Moment hierarchy for the spin-5/2 Heisenberg model on the kagome lattice

Spins 5/2 sit on the infinite kagome lattice (3.6.3.6). Its 2D cell has three sites (A1 to A3), and A2(0,1) is A2 shifted by (0,1) cells. Each cell's six bonds are equivalent, with J = 1: A1–A2, A1–A2(0,1), A1–A3, A1–A3(−1,1), A2–A3, A2–A3(−1,0).
H = Σ J Sᵢ·Sⱼ counts each bond once, with ħ = 1. Bound the ground-state energy per site, e.

Bounds and proved ranges are rounded outwards (lower ends down, upper ends up), and a tiny safety margin can shift even round values. Gaps and percentages come from the printed numbers.

Let c be the mean of ⟨S·S⟩ over the bonds. Then e = 2c. Adding angular momenta shows 3c ≥ −51/4 on a triangle (A1, A2, A3). Multiplying by 2/3 gives e ≥ −8.5000.

Any state bounds e from above. These repeat a unit along the given cell vectors, perhaps with commuting or disjoint gates on top, so that interval arithmetic can evaluate them on the infinite lattice.
optimized unit | repeated by | e ≤
three unentangled spins | (1,0) (0,1) | −6.25 + 10⁻⁶
three spins with 6 commuting gates exp(−iθSᶻSᶻ), one a bond, in local axes | (1,0) (0,1) | −6.8945
two 6-site clusters | (2,−4) (1,0) | −6.7219
one 6-site cluster joined by two 2-site gates | (1,0) (1,−2) | −6.9128

The matrix ⟨P†Q⟩ over any list of operators is positive semidefinite in every state. A ground state averaged over symmetries keeps its energy, so entries can be equated under translations and 12 point operations, and many vanish or coincide by spin symmetries and time reversal. Optimizing over the remaining entries, or moments, is a semidefinite program, whose dual certificate is verified in interval arithmetic. The list is centred on A1, with 1 included, and reach is the sum of an operator's sites' distances from the centre, in bonds. For example, with A1, A2, A3 as sites 0 to 2, the matrix's real part, summed over components, includes
P \ Q | S₀ | S₁ | S₂ | iS₀×S₁ | iS₀×S₂
S₀ | 35/4 | c | c | −c | −c
S₁ | c | 35/4 | c | c | 0
S₂ | c | c | 35/4 | 0 | c
iS₀×S₁ | −c | c | 0 | 1225/16 − c − ⟨(S₀·S₁)²⟩ | (35/4)c − Re⟨(S₀·S₁)(S₀·S₂)⟩
iS₀×S₂ | −c | 0 | c | (35/4)c − Re⟨(S₀·S₁)(S₀·S₂)⟩ | 1225/16 − c − ⟨(S₀·S₂)²⟩

rung | operators added (how many) | moments | e ≥ | relative gap to −6.9128 | seconds
1 | Sᵢ to reach 1 (5) | 3 | −8.7501 | 27% | <0.1
2 | Sᵢ to reach 6 (95) | 68 | −8.7501 | 27% | <0.1
3 | Sᵢ·Sⱼ on bonds to reach 8 (76) | 160 | −8.7501 | 27% | 0.1
4 | Sᵢ×Sⱼ on bonds to reach 8 (76) | 336 | −7.7511 | 12% | 0.5
5 | rank-2 SᵢSⱼ on bonds to reach 8 (76) | 336 | −7.7511 | 12% | 0.9
6 | products of spins two steps apart to reach 4 (114) | 921 | −7.7208 | 12% | 2
7 | three-spin products to reach 3 (56) | 1353 | −7.4763 | 8.2% | 3
8 | Sᵢ to reach 8 (163); Sᵢ·Sⱼ on bonds to reach 16 (300); Sᵢ×Sⱼ on bonds to reach 11 (150); rank-2 SᵢSⱼ on bonds to reach 16 (300); products of spins two steps apart to reach 7 (348); three-spin products to reach 5 (104) | 4661 | −7.4714 | 8.1% | 120
Rank 2 is the symmetric traceless part of the tensor product, and pairs two steps apart get all three products. Three-spin products live on connected triples, as Sᵢ(Sⱼ·Sₖ) and Sᵢ·(Sⱼ×Sₖ). The levels of a triangle require 3c ≥ −12.75, but rungs 1, 2 and 3 have −13.125, −13.125 and −13.125. Rung 4 has −11.627. Here and below, a list inherits the bound of any list that it contains, where that is higher than its own solve gave.

Starting from rung 7's −7.4763, each group of operators is either dropped or extended by one shell, and the extensions' gains were used to choose rung 8:
operators | e ≥ if dropped | next reach (how many) | moments | e ≥ if extended
Sᵢ | −7.4979 | 7 (125) | 1490 | −7.4761
Sᵢ·Sⱼ on bonds | −7.5246 | 9 (104) | 1421 | −7.4761
Sᵢ×Sⱼ on bonds | −7.5883 | 9 (104) | 1489 | −7.4752
rank-2 SᵢSⱼ on bonds | −7.4763 | 9 (104) | 1557 | −7.4763
products of spins two steps apart | −7.4894 | 5 (186) | 1587 | −7.4751
three-spin products | −7.7208 | 4 (88) | 1609 | −7.4757
Dropping three-spin products costs most, 0.2445 or 43% of that rung's gap.

Rung 8 raises the −8.5000 worked out above to −7.4714, with a separate certificate that isn't printed. So −7.4714 ≤ e ≤ −6.9128, which is 0.6628 to 1.2214 below the unentangled state's −6.25. Minimizing and maximizing a mean under rung 7 and e ≤ −6.9128 bounds it too.
symmetry-averaged mean | rung 8, uncertified | proved range
S·S on A1–A2(1,0) (2 steps) | 1.790 | −3.282 to 6.158
S·S on A1–A1(0,1) (2 steps) | 1.289 | −3.284 to 6.150
S·S on A1–A1(1,0) (3 steps) | −2.113 | ≥ −7.199
S·S on A1–A2(−1,0) (3 steps) | 0.329 | −3.618 to 3.590
S·S on A1–A1(1,1) (4 steps) | −0.549 | ≥ −5.459